The equation of state of the t–J model on the frustrated diamond chain

Spin-½ electrons move on an infinite one-dimensional lattice with sites A, B and C in each cell, and the operators c are projected so that no site is doubly occupied. Each cell's bonds, with the far end's cell offset in brackets, are of two types:
  α (sides): A–B, A–C, B–A(1), C–A(1)
  β (short diagonals): B–C
Coordination numbers are 4 for A, and 3 for B and C.

  H = Σ_bonds [−t T_ij + J(S_i·S_j − (1/4) n_i n_j)],

with T_ij = Σ_σ (c†_iσ c_jσ + h.c.), n_i = n_i↑ + n_i↓ and S_i the spin at i. Here t = −1 and J = 1.5. Let e(n) be the ground-state energy per site at n electrons per site. What do bounds on it prove about the chemical potential, the charge gap at n = 1/3 and phase separation?

Bounds are rounded outwards (lower ones down, upper ones up), the lines' intercepts down and trial values Φ up. Percentages come from the printed numbers.

Lower bounds come from Anderson's argument. In a symmetry-averaged state equivalent terms have equal means, so one cell of H − μ Σ n_i has the same mean as any cluster operator h with the same total coefficient for each type of term. That mean is at least the lowest level of h over all particle numbers. The equivalent sites are B ~ C. The coefficients are optimized on the sites B0 C0 A1 B1 C1, and then on A0 B0 C0 A1 B1 C1 A2 B2 C2 A3, there with T_ij and S_i·S_j allowed on further pairs, in 3 s a point. Sites are named by position, so B1 is site B of cell 1. Upper bounds are from matrix-product states of bond dimension up to 56. The gap between the two is given relative to the energy that the upper bound gains over uncorrelated sites, filled at random.

At n = 1/3, with sites numbered from 1 as listed, the coefficients on five sites, at μ = −2.25, round to
  h = 4(T_13 + T_23 + T_34 + T_35)/4 + (T_12 + T_45)/2 + 6(S_1·S_3 + S_2·S_3 + S_3·S_4 + S_3·S_5)/4 + 1.5(S_1·S_2 + S_4·S_5)/2 − 1.5(n_1 n_3 + n_2 n_3 + n_3 n_4 + n_3 n_5)/4 − 0.375(n_1 n_2 + n_4 n_5)/2 + 2.25 n_3 + 4.5(n_1 + n_2 + n_4 + n_5)/4.
With 0, 1, 2, … electrons the lowest levels are about 0.00, −0.087, −0.086, 0.59, 1.06, 3.00. The proved minimum gives e ≥ [−0.0868 − 2.25]/3 ≥ −0.7790. A separate certificate, not shown, has less rounded coefficients, and its own minimum over all particle numbers gives −0.7788.

The table's other lower bounds, including all those on 10 sites, come from separate certificates that are not shown. Unless stated otherwise, what follows uses the better lower bound in each row. Each certificate holds at every density, as a line of slope μ below e(n).
n | lower bound, 5 sites | lower bound, 10 sites | upper bound | uncorrelated sites | gap | the better bound's line
1/9 | −0.2637 | −0.2630 | −0.2589 | −0.0077 | 1.6% | −0.0036 − 2.335n
1/6 | −0.3954 | −0.3927 | −0.3814 | −0.0174 | 3.1% | −0.0037 − 2.334n
1/3 | −0.7788 | −0.7185 | −0.7002 | −0.0694 | 2.9% | −0.1405 − 1.734n
1/2 | −1.0587 | −0.9578 | −0.9280 | −0.1563 | 3.9% | −0.2888 − 1.338n
2/3 | −1.2445 | −1.1773 | −1.1681 | −0.2778 | 1.0% | −0.3253 − 1.278n
7/9 | −1.3514 | −1.2606 | −1.2500 | −0.3781 | 1.2% | −0.955 − 0.393n
5/6 | −1.3261 | −1.2703 | −1.2604 | −0.4340 | 1.2% | −1.2345 − 0.043n
Exactly, e(0) = 0.

Since e is convex, its slopes on either side of n lie between those of any chords to a lower and a higher density. The best chords give:
  n = 1/9: μ ≥ (−0.2630 − 0)/(1/9) ≥ −2.37 and μ ≤ (−0.3814 + 0.2630)/(1/18) ≤ −2.13
  n = 1/6: μ ≥ (−0.3927 − 0)/(1/6) ≥ −2.36 and μ ≤ (−0.7002 + 0.3927)/(1/6) ≤ −1.84
  n = 1/3: μ ≥ (−0.7185 + 0.3814)/(1/6) ≥ −2.03 and μ ≤ (−1.1681 + 0.7185)/(1/3) ≤ −1.34
  n = 1/2: μ ≥ (−0.9578 + 0.7002)/(1/6) ≥ −1.55 and μ ≤ (−1.1681 + 0.9578)/(1/6) ≤ −1.26
  n = 2/3: μ ≥ (−1.1773 + 0.7002)/(1/3) ≥ −1.44 and μ ≤ (−1.2500 + 1.1773)/(1/9) ≤ −0.65
  n = 7/9: μ ≥ (−1.2606 + 1.1681)/(1/9) ≥ −0.84 and μ ≤ (−1.2604 + 1.2606)/(1/18) ≤ 0.01
  n = 5/6: μ ≥ (−1.2703 + 1.2500)/(1/18) ≥ −0.37
The charge gap at n = 1/3, the jump of the slope, is at most −1.34 + 2.03 = 0.69. Chords cannot show that it is positive.

If two densities coexist, e is linear between them. That rules out these pairs, and any that enclose them:
  1/9 and 1/3: mixed with weights 3/4 and 1/4, they have energy at least −0.3769, but e(1/6) ≤ −0.3814;
  1/6 and 1/2: mixed with weights 1/2 and 1/2, they have energy at least −0.6753, but e(1/3) ≤ −0.7002;
  1/2 and 7/9: mixed with weights 2/5 and 3/5, they have energy at least −1.1395, but e(2/3) ≤ −1.1681;
  2/3 and 5/6: mixed with weights 1/3 and 2/3, they have energy at least −1.2393, but e(7/9) ≤ −1.2500.

At a given μ the density minimizes e − μn. A line a + sn and a trial value Φ of e − μn then require a + (s − μ)n ≤ Φ.
  At μ = −1.9 the state with n = 1/3 reaches −0.0668, so n ≥ (−0.0668 + 0.0037)/(−2.334 + 1.9) ≥ 0.14 and n ≤ (−0.0668 + 0.2888)/(−1.338 + 1.9) ≤ 0.40.
  At μ = −1.4 the state with n = 2/3 reaches −0.2347, so n ≥ (−0.2347 + 0.1405)/(−1.734 + 1.4) ≥ 0.28 and n ≤ (−0.2347 + 0.9550)/(−0.393 + 1.4) ≤ 0.72.
  At μ = −1 the state with n = 2/3 reaches −0.5014, so n ≥ (−0.5014 + 0.3253)/(−1.278 + 1) ≥ 0.63 and n ≤ (−0.5014 + 0.9550)/(−0.393 + 1) ≤ 0.75.
  At μ = −0.5 the state with n = 7/9 reaches −0.8611, so n ≥ (−0.8611 + 0.3253)/(−1.278 + 0.5) ≥ 0.68 and n ≤ (−0.8611 + 1.2345)/(−0.043 + 0.5) ≤ 0.82.